A quantum dot of twelve unit cubes in three layers

Layer 1:
· · · ·
A · · ·
B · · ·

Layer 2:
· · · C
D E F G
H I J K

Layer 3:
· · · ·
· · · ·
· L · ·

Layers are stacked along z, with x to the right and y up the page. Bound the lowest eigenvalue λ of the continuum −∇² in the union of A to L, with ψ = 0 on its surface. Where is the coarse lower bound's slack?

Bounds are rounded outwards (lower ones down, upper ones up). Gaps come from the printed bounds.

Enlarging the dot lowers λ, so the enclosing 4×3×3 box gives λ ≥ π²(1/16 + 1/9 + 1/9) ≥ 2.810. The ball of the same volume 12, with a radius just under 1.4203, lies lower too (Faber–Krahn), so λ ≥ π²/1.4203² ≥ 4.892. Along a wall-to-wall chord of length ℓ, the kinetic energy is at least π²/ℓ² per unit probability. Summed over the axis-parallel chords through a point, 1/ℓ² is 1/16 + 1/4 + 1/4 = 9/16 in D, H and I; 1/16 + 1/9 + 1 = 169/144 in G and K; 1/16 + 1/4 + 1 = 21/16 in E, F and J; 1/4 + 1/4 + 1 = 3/2 in A and B; 1/9 + 1 + 1 = 19/9 in C; 1/4 + 1 + 1 = 9/4 in L. So λ ≥ 9π²/16 ≥ 5.551.

A plane section, which costs at least its own lowest level (certified separately), can replace two of the chords. Each cube then pays for its section and for the chord normal to it.

normal | sections and their lower bounds | a cheapest cube | λ ≥
x | ABDH 4.93; EIL 9.58; CGK 10.96; FJ 12.33 | D: 4.93 + π²/16 | 5.54
y | BHIJKL 7.65; ADEFG 9.31; C 19.73 | K: 7.65 + π²/9 | 8.74
z | CDEFGHIJK 3.04; AB 12.33; L 19.73 | D: 3.04 + π²/4 | 5.50

The inscribed 4×2×1 box DEFGHIJK gives λ ≤ 21π²/16 ≤ 12.96. A better trial state mixes the normalized ground states of three boxes, each extended by zero: u₁ on DEFGHIJK (4×2×1, level 12.96), u₂ on ABDH (1×2×2, level 14.81) and u₃ on IL (1×1×2, level 22.21). Where they overlap, (∫uᵢuⱼ, ∫∇uᵢ·∇uⱼ) is (0.144, 0.800) for u₁u₂; (0.208, 1.16) for u₁u₃. These are rounded to the safe side, and ψ = 10u₁ + 4u₂ + u₃ has ∫ψ² ≥ 132.68 and ∫|∇ψ|² ≤ 1642.37, so λ ≤ 12.38.

Hersch's method gives each shared face its own number p, and adds p∫ψ² over that face to the energy on one side and −p∫ψ² on the other, which changes nothing in total. Each cube then separates into intervals with these Robin coefficients at their ends (∞ at walls), and λ is at least the lowest cube's level. The table gives each interval's two coefficients and its ground state, with rounded constants and coordinates measured within the cube, and adds up the exact levels, each rounded down.

cube | x ends: ground state | y | z | level ≥
A | (∞, ∞): sin(πx) | (−0.1, ∞): sin(1.50(1−y)) | (∞, −1.5): sinh(1.29z) | 9.86 + 2.26 − 1.66 = 10.46
B | (∞, ∞): sin(πx) | (∞, 0.1): sin(1.63y) | (∞, −1.6): sinh(1.43z) | 9.86 + 2.66 − 2.04 = 10.48
C | (∞, ∞): sin(πx) | (−3, ∞): sinh(2.98(1−y)) | (∞, ∞): sin(πz) | 9.86 − 8.91 + 9.86 = 10.81
D | (∞, 0.7): sin(1.92x) | (−0.2, ∞): sin(1.43(1−y)) | (1.5, ∞): sin(2.17(1−z)) | 3.68 + 2.05 + 4.72 = 10.45
E | (−0.7, 1.1): sinh(0.572(1−x) + 0.58) | (−0.7, ∞): sin(0.921(1−y)) | (∞, ∞): sin(πz) | −0.33 + 0.84 + 9.86 = 10.37
F | (−1.1, 1.3): sinh(1.08(1−x) + 1.2) | (−0.3, ∞): sin(1.35(1−y)) | (∞, ∞): sin(πz) | −1.16 + 1.82 + 9.86 = 10.52
G | (−1.3, ∞): sinh(0.978(1−x)) | (0.1, 3): sin(1.25(1−y) + 0.40) | (∞, ∞): sin(πz) | −0.96 + 1.57 + 9.86 = 10.47
H | (∞, 0.2): sin(1.69x) | (∞, 0.2): sin(1.69y) | (1.6, ∞): sin(2.20(1−z)) | 2.85 + 2.85 + 4.83 = 10.53
I | (−0.2, 1.5): sin(0.829(1−x) + 0.50) | (∞, 0.7): sin(1.92y) | (∞, 3): sin(2.46z) | 0.68 + 3.68 + 6.03 = 10.39
J | (−1.5, 1.5): exp(−1.5x) | (∞, 0.3): sin(1.74y) | (∞, ∞): sin(πz) | −2.25 + 3.03 + 9.86 = 10.64
K | (−1.5, ∞): sinh(1.29(1−x)) | (∞, −0.1): sin(1.50y) | (∞, ∞): sin(πz) | −1.66 + 2.26 + 9.86 = 10.46
L | (∞, ∞): sin(πx) | (∞, ∞): sin(πy) | (−3, ∞): sinh(2.98(1−z)) | 9.86 + 9.86 − 8.91 = 10.81

Hence λ ≥ 10.37, set by E, which beats the planes' 8.74. Subdividing tightens this. Each row below uses the optimal p on its grid for the lower bound, and Rayleigh–Ritz with piecewise triquadratic functions for the upper one. Graded parts grow as 1:3:5 from both ends.

parts per side | numbers p | functions | lower | upper | gap/upper | time
1 | 15 | 31 | 10.47 | 11.75 | 11% | 10 ms
2 equal | 204 | 471 | 10.81 | 11.57 | 6.6% | 50 ms
4 equal | 1968 | 4879 | 11.13 | 11.48 | 3.0% | 0.5 s
4 graded | 1968 | 4879 | 11.21 | 11.46 | 2.2% | 0.5 s
6 graded | 7020 | 17831 | 11.32 | 11.45 | 1.1% | 4.1 s

With undivided cubes, the best p makes all 12 levels equal, and their Lagrange multipliers act as probabilities. On the best trial state the 12 inequalities have a total slack of 11.45 − 10.47 ≈ 0.98. The shares, uncertified, are:

cube | multiplier | trial probability | slack
I | 25.8% | 23.8% | 36.1%
H | 21.3% | 21.4% | 27.4%
D | 18.5% | 19.5% | 20.6%
E | 14.7% | 15.7% | 5.0%
B | 6.0% | 4.9% | 3.0%
A | 5.6% | 4.7% | 2.6%
J | 2.9% | 4.4% | 1.5%
F | 2.2% | 3.7% | 0.3%
L | 2.7% | 1.2% | 3.3%
the other three together | 0.3% | 0.7% | 0.2%